# Superexchange as a rigorous lower bound: the out-of-plane π electrons of the radical N#C[NH]

The radical CHN₂ (SMILES N#C[NH], with its heavy atoms numbered from the left). Bond lengths in Å: N1–C 1.18; C–N3 1.24. We keep 3 electrons in 3 atom-centred combinations of ROHF/6-31G orbitals of the doublet, and freeze the other 18. They are 1 = p(N1), 2 = p(C), 3 = p(N3). Only the Coulomb integrals (pp|qq) are kept, and the mean field of the others is included in h.

H = Σ h_pq E_pq + ½ Σ (pq|rs) (E_pq E_rs − δ_qr E_ps), where E_pq = a†_p↑ a_q↑ + a†_p↓ a_q↓. It is defined by these rounded integrals, in units of 10 millihartree, with h_pq = h_qp and (pq|rs) = (qp|rs) = (rs|pq). Any others are zero.
h11 = −104, h22 = −118, h33 = −116, h12 = −20, h13 = 5, h23 = −18
(11|11) = 74, (11|22) = 37, (11|33) = 21, (22|22) = 65, (22|33) = 36, (33|33) = 71

Proved bounds are rounded outwards, and the gaps between them come from the printed numbers. Means, estimates and other approximate numbers below are rounded one at a time, so a list of them can miss its exact total in the last digit, and one that shows as zero may just be small. The bounds and gains that are used to compare choices come from unrounded coefficients, so a proof with rounded ones can differ from them. Choices that are combined are tuned again together, so their gains do not simply add.

The aim is to bound the lowest energy E of 3 electrons from below, starting from the limit of weak hopping. Write n_p = E_pp, T_pq = E_pq + E_qp and S_p for the spin in orbital p, with numbers in place of subscripts, as in T12.

## Charges, spins and hops

H = D − 20 T12 + 5 T13 − 18 T23,
where D depends only on the occupations. It is Σ h_pp n_p, plus (pp|pp) for each doubly occupied orbital, plus (pp|qq) n_p n_q for each p < q.

Writing the occupations of orbitals 1 to 3 in a row, D is lowest for 111, where it is −244. If the hops t T_pq between two singly occupied orbitals lead to occupations that are higher by Δ and Δ′, second-order perturbation theory lowers their singlet by J ≈ 2t²/Δ + 2t²/Δ′. That is Anderson's superexchange, which is an estimate and not a bound.

| hop | t | rise in D | estimated J |
| --- | --- | --- | --- |
| T12 | −20 | 36 (to 201), 29 (to 021) | 49.81 |
| T13 | 5 | 66 (to 210), 37 (to 012) | 2.11 |
| T23 | −18 | 43 (to 120), 21 (to 102) | 45.93 |

## A trial state

H is small enough to diagonalize numerically, so we use the ground state to choose the total spin and up to six ways to pair the spins. Start from a spin state Φ with the occupations 111, creating the electrons in the order of their orbitals. A bracket [pq] means that the spins of p and q are ↑↓ − ↓↑, and any other lone spin is up. Then mix in the hops, with amplitudes that are tuned between 0 and twice the estimate −t/Δ, and rounded:
Φ = 2[12] − [13]
X = 0.43 E12 + 0.58 E21 − 0.03 E13 − 0.03 E31 + 0.41 E23 + 0.55 E32
ψ = (1 + X + X²/2) Φ
Summing exactly over its determinants gives, for the main couplings and hops,
⟨S1·S2⟩ ≈ −0.32, ⟨S2·S3⟩ ≈ −0.31
⟨T12⟩ ≈ 1.29, ⟨T23⟩ ≈ 1.23
The hops contribute −48.00 to its energy and the rest of H −232.33, both rounded up, so E ≤ −280.33.

## Completing the square on each hop

When orbitals p and q hold two electrons, T_pq connects only their singlet |s⟩ to |20⟩ and |02⟩, each with the amplitude √2. For any α, α′ > 0 take the vectors x = α|20⟩ + √2 t|s⟩ and y = α′|02⟩ + √2 t|s⟩. The nonnegative operator xx†/α + yy†/α′ is then that part of t T_pq, plus α|20⟩⟨20| + α′|02⟩⟨02| + J|s⟩⟨s|. When they hold one or three electrons, T_pq has the eigenvalues ±1, so t T_pq + |t| ≥ 0. Altogether,
t T_pq ≥ −F(n_p, n_q) − J |s⟩⟨s|, with J = 2t²/α + 2t²/α′,
where F(2, 0) = α, F(0, 2) = α′, F = |t| when n_p + n_q is odd, and F = 0 otherwise. On singly occupied orbitals |s⟩⟨s| = ¼ − S_p·S_q.

A larger α gives a smaller J, but it is taken from the energy of the ionic occupations, which mustn't sink below the rest. So α can be about Δ, less |t| for each other hop that the transfer leaves with an odd number of electrons, plus the spin energy that the transfer destroys. Occupations with two transfers limit the sum of two α, and at a fixed sum, Σ t²/α is least with each α in proportion to |t|. These values were tuned numerically, and each J is rounded up. To allow for rounding, the tuning for a proof keeps 1.5 millihartree to spare on all the occupations but those of Φ.

| hop | Σ of the sizes of the other hops at its ends | α | α′ | J |
| --- | --- | --- | --- | --- |
| T12 | 23 | 56 | 49 | 30.62 |
| T13 | 38 | 62 | 42 | 2 |
| T23 | 25 | 61 | 39 | 27.24 |

Now H is at least D − Σ F plus spin terms. These are −J/4 for each hop whose orbitals are both singly occupied, and the Heisenberg model
30.62 S1·S2 + 2 S1·S3 + 27.24 S2·S3

## Bounding the spins

Each S_p·S_q lies between −¾ and ¼, which gives about −44.90. But a spin can't satisfy all its couplings at once, so split the model into clusters and bound each whole. Three spins with the couplings a, b and c have their lowest doublet at −(a + b + c)/4 − ½ √(a² + b² + c² − ab − bc − ca), because adding (a + b + c)/4 leaves an operator whose square is constant on doublets.

- 30.62 S1·S2 + 2 S1·S3 + 27.24 S2·S3 has a, b, c = 30.62, 2, 27.24, so the lowest doublet is near −28.51 and the state with all spins up near 14.97. It is at least −28.51.

With −J/4 for each hop between lone spins, summed and rounded down, the spin terms in 111 are at least −28.51 − 14.97 = −43.48.

## Checking the occupations

An empty or doubly occupied orbital has no spin, so it drops out of its clusters, and what is left of each is bounded in the same way, rounding down. What remains is a classical problem: to find the lowest total among the 7 ways to occupy the orbitals. The closest contenders are these.

| occupations | D − D(111) | Σ F | spin terms, at least | total |
| --- | --- | --- | --- | --- |
| 111 | 0 | 0 | −43.48 | −43.48 |
| 102 | 21 | 64 | 0 | −43 |
| 021 | 29 | 72 | 0 | −43 |
| 201 | 36 | 79 | 0 | −43 |
| 012 | 37 | 80 | 0 | −43 |
| 120 | 43 | 86 | 0 | −43 |

The other one has a total of −34. Hence E ≥ −244 − 43.48 = −287.48.

The lower bound is at most 7.15 below the upper bound. Evaluating each nonnegative part in ψ shows where that slack lies.

| part | slack |
| --- | --- |
| the squares for T12 | 1.62 |
| the squares for T13 | 3.58 |
| the squares for T23 | 1.64 |
| the bounds on the spin terms | 0.03 |
| occupations whose total isn't the lowest | 0.27 |
| rounding of the total and of the rows above | 0.01 |

## Result

So −287.48 ≤ E ≤ −280.33 is proved for this Hamiltonian. The window is 7.15 wide (about 72 millihartree). Diagonalizing in floating point gives E ≈ −280.63, which isn't part of the proof.

# The same method for the out-of-plane π electrons of the radical N#C[NH] with its N1–C bond stretched to 1.35 Å

The radical CHN₂ (SMILES N#C[NH], with its heavy atoms numbered from the left), with its N1–C bond stretched from 1.18 to 1.35 Å. Bond lengths in Å: C–N3 1.23. We keep 3 electrons in 3 atom-centred combinations of ROHF/6-31G orbitals of the doublet, and freeze the other 18. They are 1 = p(N1), 2 = p(C), 3 = p(N3). Only the Coulomb integrals (pp|qq) are kept, and the mean field of the others is included in h.

H = Σ h_pq E_pq + ½ Σ (pq|rs) (E_pq E_rs − δ_qr E_ps), where E_pq = a†_p↑ a_q↑ + a†_p↓ a_q↓. It is defined by these rounded integrals, in units of 10 millihartree, with h_pq = h_qp and (pq|rs) = (qp|rs) = (rs|pq). Any others are zero.
h11 = −99, h22 = −114, h33 = −119, h12 = −15, h13 = 4, h23 = −17
(11|11) = 71, (11|22) = 34, (11|33) = 20, (22|22) = 64, (22|33) = 36, (33|33) = 72

The aim is to bound the lowest energy E of 3 electrons from below, starting from the limit of weak hopping.

## Charges, spins and hops

H = D − 15 T12 + 4 T13 − 17 T23,
where D depends only on the occupations. It is Σ h_pp n_p, plus (pp|pp) for each doubly occupied orbital, plus (pp|qq) n_p n_q for each p < q.

Writing the occupations of orbitals 1 to 3 in a row, D is lowest for 111, where it is −242.

| hop | t | rise in D | estimated J |
| --- | --- | --- | --- |
| T12 | −15 | 36 (to 201), 31 (to 021) | 27.02 |
| T13 | 4 | 69 (to 210), 34 (to 012) | 1.40 |
| T23 | −17 | 47 (to 120), 17 (to 102) | 46.30 |

## A trial state

H is small enough to diagonalize numerically, so we use the ground state to choose the total spin and up to six ways to pair the spins. Start from a spin state Φ with the occupations 111, creating the electrons in the order of their orbitals. A bracket [pq] means that the spins of p and q are ↑↓ − ↓↑, and any other lone spin is up. Then mix in the hops, with amplitudes that are tuned between 0 and twice the estimate −t/Δ, and rounded:
Φ = 5[23] − 3[12]
X = 0.32 E12 + 0.48 E21 − 0.07 E31 + 0.38 E23 + 0.64 E32
ψ = (1 + X + X²/2) Φ
Summing exactly over its determinants gives, for the main couplings and hops,
⟨S1·S2⟩ ≈ −0.22, ⟨S2·S3⟩ ≈ −0.39
⟨T12⟩ ≈ 0.97, ⟨T23⟩ ≈ 1.49
The hops contribute −40.096 to its energy and the rest of H −231.338, both rounded up, so E ≤ −271.43.

## Completing the square on each hop

These values were tuned numerically, and each J is rounded up.

| hop | Σ of the sizes of the other hops at its ends | α | α′ | J |
| --- | --- | --- | --- | --- |
| T12 | 21 | 49 | 44 | 19.42 |
| T13 | 32 | 71 | 36 | 1.34 |
| T23 | 19 | 62 | 32 | 27.39 |

Now H is at least D − Σ F plus spin terms. These are −J/4 for each hop whose orbitals are both singly occupied, and the Heisenberg model
19.42 S1·S2 + 1.34 S1·S3 + 27.39 S2·S3

## Bounding the spins

Each S_p·S_q lies between −¾ and ¼, which gives about −36.11. But a spin can't satisfy all its couplings at once, so split the model into clusters and bound each whole.

- 19.42 S1·S2 + 1.34 S1·S3 + 27.39 S2·S3 has a, b, c = 19.42, 1.34, 27.39, so the lowest doublet is near −23.60 and the state with all spins up near 12.04. It is at least −23.6.

With −J/4 for each hop between lone spins, summed and rounded down, the spin terms in 111 are at least −23.6 − 12.04 = −35.64.

## Checking the occupations

What remains is a classical problem: to find the lowest total among the 7 ways to occupy the orbitals. The closest contenders are these.

| occupations | D − D(111) | Σ F | spin terms, at least | total |
| --- | --- | --- | --- | --- |
| 111 | 0 | 0 | −35.64 | −35.64 |
| 102 | 17 | 51 | 0 | −34 |
| 021 | 31 | 65 | 0 | −34 |
| 012 | 34 | 68 | 0 | −34 |
| 201 | 36 | 70 | 0 | −34 |
| 120 | 47 | 81 | 0 | −34 |
| 210 | 69 | 103 | 0 | −34 |

Hence E ≥ −242 − 35.64 = −277.64.

The lower bound is at most 6.21 below the upper bound.

| part | slack |
| --- | --- |
| the squares for T12 | 1.61 |
| the squares for T13 | 2.90 |
| the squares for T23 | 1.08 |
| the bounds on the spin terms | 0.00 |
| occupations whose total isn't the lowest | 0.61 |
| rounding of the total and of the rows above | 0.01 |

## Result

So −277.64 ≤ E ≤ −271.43 is proved for this Hamiltonian. The window is 6.21 wide (about 62 millihartree). Diagonalizing in floating point gives E ≈ −271.51, which isn't part of the proof.

# The same method for the out-of-plane π electrons of the radical N#C[NH] with its N1–C bond stretched to 2.45 Å

The radical CHN₂ (SMILES N#C[NH], with its heavy atoms numbered from the left), with its N1–C bond stretched from 1.18 to 2.45 Å. Bond lengths in Å: C–N3 1.24. We keep 3 electrons in 3 atom-centred combinations of ROHF/6-31G orbitals of the doublet, and freeze the other 18. They are 1 = p(N1), 2 = p(C), 3 = p(N3). Only the Coulomb integrals (pp|qq) are kept, and the mean field of the others is included in h.

H = Σ h_pq E_pq + ½ Σ (pq|rs) (E_pq E_rs − δ_qr E_ps), where E_pq = a†_p↑ a_q↑ + a†_p↓ a_q↓. It is defined by these rounded integrals, in units of 10 millihartree, with h_pq = h_qp and (pq|rs) = (qp|rs) = (rs|pq). Any others are zero.
h11 = −84, h22 = −93, h33 = −114, h12 = −2, h13 = 1, h23 = −17
(11|11) = 70, (11|22) = 21, (11|33) = 14, (22|22) = 63, (22|33) = 35, (33|33) = 72

The aim is to bound the lowest energy E of 3 electrons from below, starting from the limit of weak hopping.

## Charges, spins and hops

H = D − 2 T12 + T13 − 17 T23,
where D depends only on the occupations. It is Σ h_pp n_p, plus (pp|pp) for each doubly occupied orbital, plus (pp|qq) n_p n_q for each p < q.

Writing the occupations of orbitals 1 to 3 in a row, D is lowest for 111, where it is −221.

| hop | t | rise in D | estimated J |
| --- | --- | --- | --- |
| T12 | −2 | 37 (to 201), 54 (to 021) | 0.36 |
| T13 | 1 | 72 (to 210), 42 (to 012) | 0.08 |
| T23 | −17 | 56 (to 120), 9 (to 102) | 74.54 |

## A trial state

H is small enough to diagonalize numerically, so we use the ground state to choose the total spin and up to six ways to pair the spins. Start from a spin state Φ with the occupations 111, creating the electrons in the order of their orbitals. A bracket [pq] means that the spins of p and q are ↑↓ − ↓↑, and any other lone spin is up. Then mix in the hops, with amplitudes that are tuned between 0 and twice the estimate −t/Δ, and rounded:
Φ = [23]
X = 0.05 E12 + 0.05 E21 − 0.02 E13 − 0.03 E31 + 0.31 E23 + 0.74 E32
ψ = (1 + X + X²/2) Φ
Summing exactly over its determinants gives, for the main couplings and hops,
⟨S2·S3⟩ ≈ −0.47
⟨T23⟩ ≈ 1.79
The hops contribute −30.64 to its energy and the rest of H −214.90, both rounded up, so E ≤ −245.54.

## Completing the square on each hop

These values were tuned numerically, and each J is rounded up.

| hop | Σ of the sizes of the other hops at its ends | α | α′ | J |
| --- | --- | --- | --- | --- |
| T12 | 18 | 44 | 61 | 0.32 |
| T13 | 19 | 78 | 48 | 0.07 |
| T23 | 3 | 78 | 31 | 26.06 |

Now H is at least D − Σ F plus spin terms. These are −J/4 for each hop whose orbitals are both singly occupied, and the Heisenberg model
0.32 S1·S2 + 0.07 S1·S3 + 26.06 S2·S3

## Bounding the spins

Each S_p·S_q lies between −¾ and ¼, which gives about −19.84. But a spin can't satisfy all its couplings at once, so split the model into clusters and bound each whole.

- 0.32 S1·S2 + 0.07 S1·S3 + 26.06 S2·S3 has a, b, c = 0.32, 0.07, 26.06, so the lowest doublet is near −19.55 and the state with all spins up near 6.61. It is at least −19.55.

With −J/4 for each hop between lone spins, summed and rounded down, the spin terms in 111 are at least −19.55 − 6.62 = −26.17.

## Checking the occupations

What remains is a classical problem: to find the lowest total among the 7 ways to occupy the orbitals. The closest contenders are these.

| occupations | D − D(111) | Σ F | spin terms, at least | total |
| --- | --- | --- | --- | --- |
| 111 | 0 | 0 | −26.17 | −26.17 |
| 102 | 9 | 34 | 0 | −25 |
| 201 | 37 | 62 | 0 | −25 |
| 012 | 42 | 67 | 0 | −25 |
| 021 | 54 | 79 | 0 | −25 |
| 120 | 56 | 81 | 0 | −25 |
| 210 | 72 | 97 | 0 | −25 |

Hence E ≥ −221 − 26.17 = −247.17.

The lower bound is at most 1.63 below the upper bound.

| part | slack |
| --- | --- |
| the squares for T23 | 0.08 |
| the squares for the weaker hops | 1.10 |
| the bounds on the spin terms | 0.01 |
| occupations whose total isn't the lowest | 0.44 |

Before rounding, the tuning had reached a lower bound of about −246.74 (computed, not proved).

## Result

So −247.17 ≤ E ≤ −245.54 is proved for this Hamiltonian. The window is 1.63 wide (about 16 millihartree). Diagonalizing in floating point gives E ≈ −245.55, which isn't part of the proof.

# The same method for the π and unpaired electrons of the triplet [N]=C[NH]

The triplet CH₂N₂ (SMILES [N]=C[NH], with its heavy atoms numbered from the left). It lies in the xy plane. Bond lengths in Å: N1–C 1.27; C–N3 1.30. We keep 4 electrons in 4 atom-centred combinations of ROHF/cc-pVDZ orbitals of the triplet, and freeze the other 18. They are 1 = pz(N1), 2 = pz(C), 3 = pz(N3), 4 = p(N1). Only the Coulomb integrals (pp|qq) and the larger exchange integrals (pq|pq) are kept, and the mean field of the others is included in h.

H = Σ h_pq E_pq + ½ Σ (pq|rs) (E_pq E_rs − δ_qr E_ps), where E_pq = a†_p↑ a_q↑ + a†_p↓ a_q↓. It is defined by these rounded integrals, in units of 5 millihartree, with h_pq = h_qp and (pq|rs) = (qp|rs) = (rs|pq). Any others are zero.
h11 = −339, h22 = −295, h33 = −265, h44 = −339, h12 = −34, h13 = 7, h23 = −31
(11|11) = 142, (11|22) = 72, (11|33) = 45, (11|44) = 123, (22|22) = 126, (22|33) = 70, (22|44) = 71, (33|33) = 139, (33|44) = 48, (44|44) = 131
(14|14) = 7

The aim is to bound the lowest energy E of 4 electrons from below, starting from the limit of weak hopping.

## Charges, spins and hops

An exchange integral K = (pq|pq) contributes −2K S_p·S_q − ½ K n_p n_q, and also moves a pair between the occupations (n_p, n_q) = (2, 0) and (0, 2) with the amplitude K. Adding K to the energy of each of those two makes that pair hopping a square. Dropping these squares leaves
H ≥ D − 34 T12 + 7 T13 − 31 T23 − 14 S1·S4,
where D depends only on the occupations. It is Σ h_pp n_p, plus (pp|pp) for each doubly occupied orbital, plus ((pp|qq) − ½ K) n_p n_q for each p < q, less K where they hold (2, 0) or (0, 2).

Writing the occupations of orbitals 1 to 4 in a row, D is lowest for 1111, where it is −812.5.

| hop | t | rise in D | estimated J |
| --- | --- | --- | --- |
| T12 | −34 | 49.5 (to 2011), 74.5 (to 0211) | 77.74 |
| T13 | 7 | 96.5 (to 2101), 94.5 (to 0121) | 2.05 |
| T23 | −31 | 76 (to 1201), 49 (to 1021) | 64.51 |

## A trial state

H is small enough to diagonalize numerically, so we use the ground state to choose the total spin and up to six ways to pair the spins. Start from a spin state Φ with the occupations 1111, creating the electrons in the order of their orbitals. A bracket [pq] means that the spins of p and q are ↑↓ − ↓↑, and any other lone spin is up. Then mix in the hops, with amplitudes that are tuned between 0 and twice the estimate −t/Δ, and rounded:
Φ = 10[12] − 5[13] − [14]
X = 0.55 E12 + 0.46 E21 − 0.15 E13 + 0.39 E23 + 0.47 E32
ψ = (1 + X + X²/2) Φ
Summing exactly over its determinants gives, for the main couplings and hops,
⟨S1·S2⟩ ≈ −0.32, ⟨S1·S4⟩ ≈ 0.17, ⟨S2·S3⟩ ≈ −0.33
⟨T12⟩ ≈ 1.25, ⟨T23⟩ ≈ 1.24
The hops contribute −80.68 to its energy and the rest of H −792.83, both rounded up, so E ≤ −873.51.

## Completing the square on each hop

These values were tuned numerically, and each J is rounded up.

| hop | Σ of the sizes of the other hops at its ends | α | α′ | J |
| --- | --- | --- | --- | --- |
| T12 | 38 | 72 | 82 | 60.31 |
| T13 | 65 | 66 | 66 | 2.97 |
| T23 | 41 | 81 | 71 | 50.8 |

Now H is at least D − Σ F plus spin terms. These are −J/4 for each hop whose orbitals are both singly occupied, and the Heisenberg model
60.31 S1·S2 + 2.97 S1·S3 − 14 S1·S4 + 50.8 S2·S3

## Bounding the spins

Each S_p·S_q lies between −¾ and ¼, which gives about −89.06. But a spin can't satisfy all its couplings at once, so split the model into clusters and bound each whole. The formula for three spins also gives the lowest singlet of four spins, with a, b, c = J12 + J34, J13 + J24, J14 + J23 in terms of their couplings. Every level of four spins that isn't a singlet appears among the four states with one spin down.

- 60.31 S1·S2 + 2.97 S1·S3 − 14 S1·S4 + 50.8 S2·S3 has a, b, c = 60.31, 2.97, 36.8, so the lowest singlet is near −49.98, the lowest state with one spin down near −57.36 and the state with all spins up near 25.02. It is at least −57.37.

With −J/4 for each hop between lone spins, summed and rounded down, the spin terms in 1111 are at least −57.37 − 28.52 = −85.89.

## Checking the occupations

What remains is a classical problem: to find the lowest total among the 19 ways to occupy the orbitals. The closest contenders are these.

| occupations | D − D(1111) | Σ F | spin terms, at least | total |
| --- | --- | --- | --- | --- |
| 1111 | 0 | 0 | −85.89 | −85.89 |
| 0112 | 6.5 | 41 | −50.8 | −85.3 |
| 2110 | 13.5 | 41 | −50.8 | −78.3 |
| 2020 | 58.5 | 143 | 0 | −84.5 |
| 0202 | 78.5 | 163 | 0 | −84.5 |

The other 14 have totals of at least −77.5. Hence E ≥ −812.5 − 85.89 = −898.39.

The lower bound is at most 24.88 below the upper bound.

| part | slack |
| --- | --- |
| the squares for T12 | 5.30 |
| the squares for T13 | 4.51 |
| the squares for T23 | 4.12 |
| the squares for pair hopping | 0.00 |
| the bounds on the spin terms | 0.13 |
| occupations whose total isn't the lowest | 10.81 |
| rounding of the total and of the rows above | 0.01 |

## Letting α depend on the other orbitals

A transfer can cost much less once other electrons have moved, and a single α has to respect the cheapest case. The least rise in D for each of the main hops between lone spins, first from 1111 and then from any occupations with one electron at each of its ends, is: T12, 49.5 and −31; T13, 94.5 and 18; T23, 49 and 45.

The other orbitals' occupations commute with T_pq, so its squares may depend on them. When they differ from those in 1111, use other values β and β′ in place of α and α′. The singlet then costs 2t²/β + 2t²/β′, and any excess over J, rounded up, becomes F(1, 1).

With everything optimized again and nothing rounded, the bound would be about −897.85 without any β. From there, using β for one hop would gain (computed, not proved): T12, 9.18; T13, 0.00; T23, 2.75. Doing it for all of these would gain 9.18. A hop can help with others though not alone, so start from all of them, and leave out each in turn, smallest gain first, if nine tenths of that total remains. Do it for T12.

| hop | α | α′ | J | β, β′ and F(1, 1) |
| --- | --- | --- | --- | --- |
| T12 | 82 | 82 | 56.4 | 54, 47, 35.61 |
| T13 | 10 | 10 | 19.6 | none |
| T23 | 107 | 80 | 41.99 | none |

The clusters become
- 56.4 S1·S2 + 19.6 S1·S3 − 14 S1·S4 + 41.99 S2·S3 has a, b, c = 56.4, 19.6, 27.99, so the lowest singlet is near −42.70, the lowest state with one spin down near −47.37 and the state with all spins up near 26.00. It is at least −47.38.

With −J/4 for each hop between lone spins, summed and rounded down, the spin terms in 1111 are at least −47.38 − 29.5 = −76.88.

| occupations | D − D(1111) | Σ F | spin terms, at least | total |
| --- | --- | --- | --- | --- |
| 1111 | 0 | 0 | −76.88 | −76.88 |
| 0112 | 6.5 | 41 | −42 | −76.5 |
| 2110 | 13.5 | 41 | −42 | −69.5 |
| 1021 | 49 | 121 | −3.5 | −75.5 |
| 2011 | 49.5 | 120 | 0 | −70.5 |
| 2020 | 58.5 | 134 | 0 | −75.5 |
| 1201 | 76 | 148 | −3.5 | −75.5 |
| 0202 | 78.5 | 154 | 0 | −75.5 |

The other 11 have totals of at least −45.51. Hence E ≥ −812.5 − 76.88 = −889.38.

The lower bound is at most 15.87 below the upper bound.

| part | slack |
| --- | --- |
| the squares for T12 | 4.27 |
| the squares for T13 | 2.73 |
| the squares for T23 | 2.29 |
| the squares for pair hopping | 0.00 |
| the bounds on the spin terms | 0.47 |
| occupations whose total isn't the lowest | 6.10 |
| rounding of the total and of the rows above | 0.01 |

## Result

So −889.38 ≤ E ≤ −873.51 is proved for this Hamiltonian. The window is 15.87 wide (about 79 millihartree). Diagonalizing in floating point gives E ≈ −873.74, which isn't part of the proof.

# The same method for the π and unpaired electrons of the triplet [N]=C[NH] with its N1–C bond stretched to 1.75 Å

The triplet CH₂N₂ (SMILES [N]=C[NH], with its heavy atoms numbered from the left), with its N1–C bond stretched from 1.27 to 1.75 Å. It lies in the xy plane. Bond lengths in Å: C–N3 1.30. We keep 4 electrons in 4 atom-centred combinations of ROHF/cc-pVDZ orbitals of the triplet, and freeze the other 18. They are 1 = pz(C), 2 = pz(N3), 3 = p(N1), 4 = pz(N1). Only the Coulomb integrals (pp|qq) and the larger exchange integrals (pq|pq) are kept, and the mean field of the others is included in h.

H = Σ h_pq E_pq + ½ Σ (pq|rs) (E_pq E_rs − δ_qr E_ps), where E_pq = a†_p↑ a_q↑ + a†_p↓ a_q↓. It is defined by these rounded integrals, in units of 5 millihartree, with h_pq = h_qp and (pq|rs) = (qp|rs) = (rs|pq). Any others are zero.
h11 = −261, h22 = −253, h33 = −318, h44 = −318, h12 = −30, h14 = −14, h24 = 3
(11|11) = 123, (11|22) = 71, (11|33) = 55, (11|44) = 55, (22|22) = 143, (22|33) = 38, (22|44) = 37, (33|33) = 139, (33|44) = 126, (44|44) = 141
(34|34) = 7

The aim is to bound the lowest energy E of 4 electrons from below, starting from the limit of weak hopping.

## Charges, spins and hops

An exchange integral K = (pq|pq) contributes −2K S_p·S_q − ½ K n_p n_q, and also moves a pair between the occupations (n_p, n_q) = (2, 0) and (0, 2) with the amplitude K. Adding K to the energy of each of those two makes that pair hopping a square. Dropping these squares leaves
H ≥ D − 30 T12 − 14 T14 + 3 T24 − 14 S3·S4,
where D depends only on the occupations. It is Σ h_pp n_p, plus (pp|pp) for each doubly occupied orbital, plus ((pp|qq) − ½ K) n_p n_q for each p < q, less K where they hold (2, 0) or (0, 2).

Writing the occupations of orbitals 1 to 4 in a row, D is lowest for 1111, where it is −771.5.

| hop | t | rise in D | estimated J |
| --- | --- | --- | --- |
| T12 | −30 | 79 (to 2011), 45 (to 0211) | 62.78 |
| T14 | −14 | 91.5 (to 2110), 62.5 (to 0112) | 10.56 |
| T24 | 3 | 102.5 (to 1210), 107.5 (to 1012) | 0.34 |

## A trial state

H is small enough to diagonalize numerically, so we use the ground state to choose the total spin and up to six ways to pair the spins. Start from a spin state Φ with the occupations 1111, creating the electrons in the order of their orbitals. A bracket [pq] means that the spins of p and q are ↑↓ − ↓↑, and any other lone spin is up. Then mix in the hops, with amplitudes that are tuned between 0 and twice the estimate −t/Δ, and rounded:
Φ = 10[12] + [14]
X = 0.36 E12 + 0.5 E21 + 0.18 E14 + 0.2 E41 − 0.03 E24 − 0.03 E42
ψ = (1 + X + X²/2) Φ
Summing exactly over its determinants gives, for the main couplings and hops,
⟨S1·S2⟩ ≈ −0.52, ⟨S1·S4⟩ ≈ −0.05, ⟨S3·S4⟩ ≈ 0.24
⟨T12⟩ ≈ 1.75, ⟨T14⟩ ≈ 0.33
The hops contribute −57.23 to its energy and the rest of H −757.25, both rounded up, so E ≤ −814.48.

## Completing the square on each hop

These values were tuned numerically, and each J is rounded up.

| hop | Σ of the sizes of the other hops at its ends | α | α′ | J |
| --- | --- | --- | --- | --- |
| T12 | 17 | 104 | 77 | 40.69 |
| T14 | 33 | 36 | 30 | 23.96 |
| T24 | 44 | 32 | 38 | 1.04 |

Now H is at least D − Σ F plus spin terms. These are −J/4 for each hop whose orbitals are both singly occupied, and the Heisenberg model
40.69 S1·S2 + 23.96 S1·S4 + 1.04 S2·S4 − 14 S3·S4

## Bounding the spins

Each S_p·S_q lies between −¾ and ¼, which gives about −52.77. But a spin can't satisfy all its couplings at once, so split the model into clusters and bound each whole.

- 40.69 S1·S2 + 23.96 S1·S4 + 1.04 S2·S4 − 14 S3·S4 has a, b, c = 26.69, 1.04, 23.96, so the lowest singlet is near −25.12, the lowest state with one spin down near −36.84 and the state with all spins up near 12.92. It is at least −36.84.

With −J/4 for each hop between lone spins, summed and rounded down, the spin terms in 1111 are at least −36.84 − 16.43 = −53.27.

## Checking the occupations

What remains is a classical problem: to find the lowest total among the 19 ways to occupy the orbitals. The closest contenders are these.

| occupations | D − D(1111) | Σ F | spin terms, at least | total |
| --- | --- | --- | --- | --- |
| 1111 | 0 | 0 | −53.27 | −53.27 |
| 1120 and one more with the same numbers | 10.5 | 17 | −40.7 | −47.2 |
| 0211 | 45 | 94 | −3.5 | −52.5 |
| 0202 | 54.5 | 107 | 0 | −52.5 |
| 0220 | 56.5 | 109 | 0 | −52.5 |
| 2011 | 79 | 121 | −3.5 | −45.5 |
| 2020 | 88.5 | 140 | 0 | −51.5 |
| 2002 | 90.5 | 142 | 0 | −51.5 |

The other 10 have totals of at least −0.5. Hence E ≥ −771.5 − 53.27 = −824.77.

The lower bound is at most 10.29 below the upper bound.

| part | slack |
| --- | --- |
| the squares for T12 | 0.29 |
| the squares for T14 | 5.36 |
| the squares for T24 | 1.18 |
| the squares for pair hopping | 0.00 |
| the bounds on the spin terms | 0.97 |
| occupations whose total isn't the lowest | 2.48 |
| rounding of the total and of the rows above | 0.01 |

## Letting α depend on the other orbitals

The least rise in D for each of the main hops between lone spins, first from 1111 and then from any occupations with one electron at each of its ends, is: T12, 45 and 44; T14, 62.5 and −46; T24, 102.5 and −5.

The other orbitals' occupations commute with T_pq, so its squares may depend on them. When they differ from those in 1111, use other values β and β′ in place of α and α′.

With everything optimized again and nothing rounded, the bound would be about −824.42 without any β. From there, using β for one hop would gain (computed, not proved): T12, 1.96; T14, 4.77; T24, 0.03. Doing it for all of these would gain 4.77. A hop can help with others though not alone, so start from all of them, and leave out each in turn, smallest gain first, if nine tenths of that total remains. Do it for T14.

| hop | α | α′ | J | β, β′ and F(1, 1) |
| --- | --- | --- | --- | --- |
| T12 | 106 | 72 | 41.99 | none |
| T14 | 84 | 77 | 9.76 | 28, 28, 18.24 |
| T24 | 14 | 14 | 2.58 | none |

The clusters become
- 41.99 S1·S2 + 9.76 S1·S4 + 2.58 S2·S4 − 14 S3·S4 has a, b, c = 27.99, 2.58, 9.76, so the lowest singlet is near −21.43, the lowest state with one spin down near −35.23 and the state with all spins up near 10.08. It is at least −35.24.

With −J/4 for each hop between lone spins, summed and rounded down, the spin terms in 1111 are at least −35.24 − 13.59 = −48.83.

| occupations | D − D(1111) | Σ F | spin terms, at least | total |
| --- | --- | --- | --- | --- |
| 1111 | 0 | 0 | −48.83 | −48.83 |
| 1120 and one more with the same numbers | 10.5 | 17 | −42 | −48.5 |
| 0211 | 45 | 89 | −3.5 | −47.5 |
| 0202 | 54.5 | 100 | 0 | −45.5 |
| 0112 | 62.5 | 110 | 0 | −47.5 |
| 2011 | 79 | 123 | −3.5 | −47.5 |
| 2020 | 88.5 | 134 | 0 | −45.5 |

The other 11 have totals of at least −29.5. Hence E ≥ −771.5 − 48.83 = −820.33.

The lower bound is at most 5.85 below the upper bound.

| part | slack |
| --- | --- |
| the squares for T12 | 0.47 |
| the squares for T14 | 2.91 |
| the squares for T24 | 1.25 |
| the squares for pair hopping | 0.00 |
| the bounds on the spin terms | 0.01 |
| occupations whose total isn't the lowest | 1.20 |
| rounding of the total and of the rows above | 0.01 |

## Result

So −820.33 ≤ E ≤ −814.48 is proved for this Hamiltonian. The window is 5.85 wide (about 29 millihartree). Diagonalizing in floating point gives E ≈ −814.49, which isn't part of the proof.